The spin of five strongly repelling electrons on a seven-site cluster with 11 bonds

The seven sites have one orbital each, and the 11 bonds are 1–2–3–4–5, 6–7, 1–3, 2–4, 2–5, 3–5, 3–6 and 3–7. The Hamiltonian is H = −t Σ hᵢⱼ + U Σ nᵢ↑nᵢ↓, where hᵢⱼ = Σσ (c†ᵢσ cⱼσ + h.c.) hops along a bond. Here t = −1, so energies are in units of |t|.

This finite Hubbard model holds five electrons, and E(S) is its lowest energy with total spin S. Which spin does the ground state have at large U, and from which U on can that be proved?

Each U that suffices for the proof is rounded up, as are bounds marked ≤, and any U up to which a trial state wins is rounded down. Ratios and percentages come from the printed numbers.

The one-electron levels are −1.93405, −1.30069, −1 (twice), 0.33197, 1.34708 and 3.55568. The fully polarized state fills the lowest five, for an energy of −4.9028 at any U. Let T be the hopping, P project on states with no doubly occupied site, and Q = 1 − P. At U = ∞ only PTP is left.

S | multiplets in P | in Q | lowest of T | lowest of PTP
1/2 | 105 | 385 | −7.4695 | −4.6083
3/2 | 84 | 140 | −7.1688 | −4.8318
5/2 | 21 | 0 | −4.9028 | −4.9028

The sextet wins at U = ∞, and since that state feels no repulsion, its energy E* ≈ −4.9028 is an upper bound at every U. For another spin, let γ be the height of PTP above E*, and κ the depth of T below E*, so that Q(H − E*)Q ≥ U − κ. With B = QTP, the Schur complement shows that this spin lies above E* once U > κ + ‖B(PTP − E*)⁻¹B†‖, and more crudely once U > κ + ‖B‖²/γ. For S = 3/2 the crude value is about 2.2660 + 16.98/0.0710. Keeping all of QHQ gives the exact U at which the spin passes E*. Each value is rounded up and verified (0.2 s in all), and covers every larger U.

S | κ | γ | ‖B‖² | U that suffices: crude | with the resolvent | with all of QHQ
1/2 | 2.5667 | 0.2945 | 22.75 | 79.9 | 23 | 18.3
3/2 | 2.2660 | 0.0710 | 16.98 | 242 | 65.9 | 61.8

So the ground state is a sextet for every U ≥ 61.8. The crude test asks for 3.9 times that, and the resolvent for 1.07 times. Trial states show where full polarization fails. Moving the top electron to the lowest orbital with its spin reversed gains 2.2660, and costs U times the double occupancy Σ⟨nᵢ↑⟩⟨nᵢ↓⟩ = 0.2863×0.2043 + 0.6594×0.0346 + 0.6483×0.4736 + 2×0.6150×0.0888 + 2×0.5880×0.0550 ≈ 0.562. A Gutzwiller factor g on the doubly occupied amplitudes trades one for the other.

g | ⟨T⟩ − E* ≤ | double occupancy ≤ | beats E* for U <
1 | −2.2660 | 0.56219 | 4.03
0.7 | −2.0886 | 0.38621 | 5.40
0.5 | −1.6584 | 0.24302 | 6.82
0.3 | −0.8558 | 0.10360 | 8.26
0.2 | −0.3116 | 0.04886 | 6.37
0.1 | 0.3015 | 0.01268 | never

The best state with one reversed spin beats E* up to U = 61.7. The threshold for full polarization therefore lies between 61.7 and 61.8. The table's best Gutzwiller state gets to 13% of the latter. Uncertified values of E(S) − E*, for the spins that depend on U, are:

U | S = 1/2 | S = 3/2
2 | −1.365 | −1.375
5 | −0.682 | −0.731
10 | −0.239 | −0.360
20 | 0.025 | −0.148
50 | 0.188 | −0.017
100 | 0.241 | 0.027
200 | 0.268 | 0.049

Other electron numbers N < 7 go the same way. Near ties at U = ∞ are left undecided.

N | E* | other S | κ | γ | ‖B‖² | U with the resolvent | with all of QHQ
2 | −3.2482 (S = 0) | 1 | −0.0135 | 0.0135 | 0.00 | 0 | 0
3 | −4.2443 (S = 1/2) | 3/2 | −0.0096 | 0.0096 | 0.00 | 0 | 0
4 | −5.2347 (S = 2) | 0 | 1.2348 | 0.3619 | 22.07 | 7.84 | 3.38
4 | the same | 1 | 0.9341 | 0.1762 | 17.26 | 7.62 | 3.53
6 | −3.556 (S = 1, 2 or 3, within 0.01) | – | – | – | – | – | –